Freezing one spin at a time: a lower bound for a C₁₁H₁₁ anion with one heptagon in the Hubbard model

The neutral parent is C₁₁H₁₁, with the SMILES [CH2]C(=C)C=C1C=CC=CC=C1. Its 11 carbons, numbered in that order, have one π orbital each, and the 11 bonds are 1–2–3, 4–5–…–11, 2–4 and 5–11. The Hamiltonian is H = −t Σ hᵢⱼ + U Σ nᵢ↑nᵢ↓, where hᵢⱼ = Σσ (c†ᵢσ cⱼσ + h.c.) hops along a bond. Here t = 1 and U = 2, so energies are in units of t.

We bound E₀, the lowest energy of this finite lattice model with 12 π electrons, from below using only 11×11 matrices.

Bounds are rounded outwards (lower ones down, upper ones up), unless marked “about”. Gaps and percentages come from the printed numbers.

The Hückel levels are −2.1649, −1.7617, −1.2996, −1.2470, −0.1737, 0, 0.4450, 0.6855, 1.6102, 1.8019 and 2.1042, so 12 free electrons close a shell below a gap of 0.4450. Minimizing the one-body part and the interaction separately gives about −11.29. From above, the best determinant found, which breaks spin symmetry with |n↑ − n↓| up to 0.70, gives −6.778 and a Lanczos vector of spin 0 over 213,444 determinants gives E₀ ≤ −7.367, a correlation energy of 0.589.

Every multiplet has a state with six electrons of each spin. Write H = H↑ + H↓, where H↑ has the up spins' one-body terms and half of the interaction. The down electrons don't move in H↑ (a Falicov–Kimball model), so its minimum is found by freezing them on six atoms, raising those by 1, and filling the lowest six levels. H↓ has the same minimum. There are 462 patterns, in 185 symmetry classes, and all were bounded in interval arithmetic in 0.02 s. These are the lowest eight and the highest two. A bond is cut if just one of its ends holds a frozen electron.

frozen on | equivalent patterns | bonds cut | moving electrons there | energy ≥
{2, 5, 6, 7, 8, 10} | 2 | 8 | 2.15 | −4.1734
{2, 5, 7, 8, 9, 10} | 1 | 8 | 2.15 | −4.1607
{2, 5, 6, 7, 9, 11} | 2 | 8 | 2.18 | −4.1422
{2, 5, 6, 8, 9, 10} | 2 | 8 | 2.21 | −4.1394
{2, 5, 6, 7, 9, 10} | 2 | 8 | 2.23 | −4.1186
{2, 5, 6, 8, 9, 11} | 1 | 8 | 2.25 | −4.1051
{2, 6, 7, 8, 9, 11} | 2 | 7 | 2.26 | −4.0832
{2, 5, 6, 7, 8, 11} | 2 | 6 | 2.30 | −4.0811
{1, 2, 3, 6, 7, 11} | 2 | 5 | not unique | −3.3931
{1, 2, 3, 6, 7, 8} | 2 | 3 | not unique | −3.3805

With {2, 5, 6, 7, 8, 10} frozen, the filled levels are −1.618, −1.282, −0.812, −0.461 and 0 (twice), and the next is 1.074. Before rounding, the filled levels add up to the table's first energy, so E₀ ≥ 2×(−4.1734) = −8.3468. That closes 75% of the distance from −11.29 to the upper bound and leaves 166% of the correlation energy.

Nothing yet makes the frozen and the moving electrons share one density, as the two spins do at Sᶻ = 0 in any multiplet. Adding Σ wᵢ(nᵢ↑ − nᵢ↓) to H↑ and subtracting it from H↓ leaves H unchanged, and keeps the halves mirror images. A moving electron now pays wᵢ and a frozen one −wᵢ. The table gives mean densities per spin and atom for the pattern above, each rounded on its own, and tuned values of w, with w₁ = 0.

equivalent atoms | frozen | moving | trial state | w
1, 3 | 0 | 0.86 | 0.52 | 0
2 | 1 | 0.35 | 0.52 | −0.14
4 | 0 | 0.77 | 0.58 | −0.04
5 | 1 | 0.35 | 0.53 | −0.12
6, 11 | 1/2 | 0.54 | 0.57 | −0.1
7, 10 | 1 | 0.37 | 0.53 | −0.12
8, 9 | 1/2 | 0.49 | 0.56 | −0.09

lowest patterns now | bonds cut | filled levels' sum ≥ | Σw over the pattern | energy ≥
{1, 4, 6, 8, 9, 11} | 9 | −4.3274 | −0.42 | −3.9074
{1, 3, 4, 5, 7, 10} | 9 | −4.3054 | −0.4 | −3.9054
{1, 2, 3, 5, 7, 9} | 8 | −4.3742 | −0.47 | −3.9042
{1, 4, 5, 6, 8, 10} | 8 | −4.3723 | −0.47 | −3.9023
{1, 2, 4, 6, 8, 10} | 8 | −4.3916 | −0.49 | −3.9016
{2, 4, 5, 6, 8, 10} | 8 | −4.5106 | −0.61 | −3.9006

So E₀ ≥ 2×(−3.9074) = −7.8148, and the gap shrinks by 54%, to 76% of the correlation energy. For other U and electron numbers N the same steps give:

U | N | a lowest pattern at w = 0 | bonds cut | E₀ ≥ | with tuned w | E₀ ≤ (determinant)
−4 | 12 | {1, 3, 4, 6, 8, 10} | 10 | −30.978 | −30.742 | −28.778
0.5 | 12 | {2, 5, 6, 7, 8, 10} | 8 | −11.918 | −11.658 | −11.584
4 | 12 | {2, 5, 6, 7, 8, 10} | 8 | −4.510 | −3.932 | −1.911
8 | 12 | {2, 5, 7, 8, 9, 10} | 8 | 1.433 | 1.943 | 4.263
16 | 12 | {2, 5, 7, 8, 9, 10} | 8 | 10.917 | 11.206 | 13.277
2 | 10 | {1, 3, 6, 8, 10} | 8 | −10.201 | −9.939 | −9.137
2 | 14 | {2, 4, 5, 7, 8, 9, 10} | 6 | −4.891 | −4.212 | −3.365